Bound states of a waveguide junction with three leads

· · · ↑ · ·
· · A B → ·
· C D E · ·
F G H I J K
L M N O P ·
↓ · · Q · ·

The lettered columns are 3, 2, 2, 2, 3 and 3 wide, and the rows, from the top, 2, 3, 3, 2 and 3 high. Each arrow continues its row or column to infinity. With hard walls, bound the eigenvalues λₙ of −∇² below the continuum.

Bounds are rounded outwards (lower ones down, upper ones up). Gaps and binding energies come from the printed numbers.

The leads are 2 and 3 wide, so the continuum's edge is π²/9 = 1.096623. Hersch's method gives each shared border its own number p, and adds p∫ψ² over that border to the energy on one side and −p∫ψ² on the other, which changes nothing in total. Each piece then separates into intervals with these Robin coefficients at their ends (∞ at walls), and λ₁ is at least the lowest piece's level. The table gives each interval's two coefficients and its ground state, with rounded constants and coordinates measured within the piece, and adds up the exact levels, each rounded down.

piece | x ends: ground state | y ends: ground state | level ≥
A | (∞, 0.16): sin(0.876x) | (−0.79, ∞): sinh(0.699(2−y)) | 0.766 − 0.489 = 0.277
B | (−0.16, 1.48): sin(0.468(2−x) + 0.31) | (−0.33, 1.48): sin(0.221(2−y) + 0.15) | 0.218 + 0.048 = 0.266
C | (∞, −0.3): sin(0.526x) | (−0.34, ∞): sinh(0.0818(3−y)) | 0.277 − 0.007 = 0.270
D | (0.3, 0.2): cos(0.478x − 0.56) | (−0.18, 0.79): sin(0.194(3−y) + 0.24) | 0.228 + 0.037 = 0.265
E | (−0.2, ∞): sin(0.632(2−x)) | (−0.36, 0.33): cosh(0.364(3−y) + 1.5) | 0.399 − 0.133 = 0.266
F | (∞, −0.47): sinh(0.385x) | (0.25, ∞): sin(0.647(3−y)) | −0.149 + 0.418 = 0.269
G | (0.47, −0.13): sin(0.297x + 0.56) | (0.3, 0.34): cos(0.428y − 0.61) | 0.088 + 0.182 = 0.270
H | (0.13, 0.13): cos(0.353x − 0.35) | (0.32, 0.18): cos(0.380y − 0.70) | 0.124 + 0.144 = 0.268
I | (−0.13, 0.45): sin(0.289(2−x) + 0.57) | (0.28, 0.36): cos(0.427y − 0.58) | 0.083 + 0.182 = 0.265
J | (−0.45, 0.91): sinh(0.425(3−x) + 0.51) | (0.31, ∞): sin(0.668(3−y)) | −0.181 + 0.446 = 0.265
K | (−0.91, ∞): sinh(0.902(3−x)) | (∞, ∞): sin(πy/3) | −0.814 + 1.096 = 0.282
L | (∞, −0.1): sin(0.451x) | (0.91, −0.25): sin(0.266y + 0.28) | 0.203 + 0.070 = 0.273
M | (0.1, −0.09): sinh(0.0630x + 0.74) | (∞, −0.3): sin(0.526y) | −0.004 + 0.277 = 0.273
N | (0.09, −0.05): cos(0.123x − 0.63) | (∞, −0.32): sin(0.501y) | 0.015 + 0.251 = 0.266
O | (0.05, 0.33): cos(0.404x − 0.12) | (1.48, −0.28): sin(0.319y + 0.21) | 0.163 + 0.101 = 0.264
P | (−0.33, ∞): sin(0.0577(3−x)) | (∞, −0.31): sin(0.514y) | 0.003 + 0.264 = 0.267
Q | (∞, ∞): sin(πx/2) | (∞, −1.48): sinh(1.48y) | 2.467 − 2.190 = 0.277

The lead at L, with p = −0.91, has π²/9 − 0.91² ≥ 0.268 and the leads at B, with p = −1.48, have π²/4 − 1.48² ≥ 0.277. So λ₁ ≥ 0.264.

Cutting off a lead 1.5 widths down with a Robin wall of coefficient κ leaves a tail that costs at least its threshold minus κ². So λₙ is at least the smaller of that and the cut region's n-th level, which finite elements bound by Lehmann–Goerisch. The same functions, with tails that decay at the rate κ, give upper bounds. Binding is the edge minus the upper bound.

n | widest lead's κ | lower | upper | binding/edge | gap/binding
1 | 0.897 | 0.291755 | 0.291758 | 73.4% | 0.00037%
2 | 0.7204 | 0.577411 | 0.577437 | 47.3% | 0.0050%
3 | 0.6851 | 0.627131 | 0.627137 | 42.8% | 0.0013%
4 | 0.4533 | 0.891049 | 0.891061 | 18.7% | 0.0058%
5 | 0.1177 | 1.08271 | 1.08275 | 1.27% | 0.29%

Neumann cuts at the arrows' tails (Robin ones in narrower leads) leave level 6 at or above 1.172, so exactly five levels lie below the edge. The maps give the trial probabilities in percent (uncertified), with the sign of ψ, or ± where both signs matter.

n = 1, with under 1% in the leads:
 ·  · <1 <1  ·  ·
 ·  3 11  4  ·  ·
 3 16 28 17  4 <1
 1  3  5  4  1  ·
 ·  ·  · <1  ·  ·

n = 2, with 1% in the leads:
  ·   ·  <1  <1   ·   ·
  ·  −1  <1  <1   ·   ·
−14 −17  ±2 +16 +18  +1
 −9  −6  ±1  +7  +7   ·
  ·   ·   ·  <1   ·   ·

n = 3, with 1% in the leads:
  ·   ·  +4  +4   ·   ·
  ·  +5 +30 +14   ·   ·
 −5  ±5  ±5  ±4  −5  <1
 −4  −4  −3  −4  −3   ·
  ·   ·   ·  <1   ·   ·

n = 4, with 4% in the leads:
  ·   ·  +3  +4   ·   ·
  ·  <1  +6  +5   ·   ·
+12  ±3 −14  ±3 +19  +2
+13  ±2  −4  ±1  +5   ·
  ·   ·   ·  <1   ·   ·

n = 5, with 9% in the leads:
  ·   ·  −4  −9   ·   ·
  ·  +7  ±6  −6   ·   ·
 ±1 +10  ±7  −3 +15  +5
 −4  −1  −6  −5  +2   ·
  ·   ·   ·  <1   ·   ·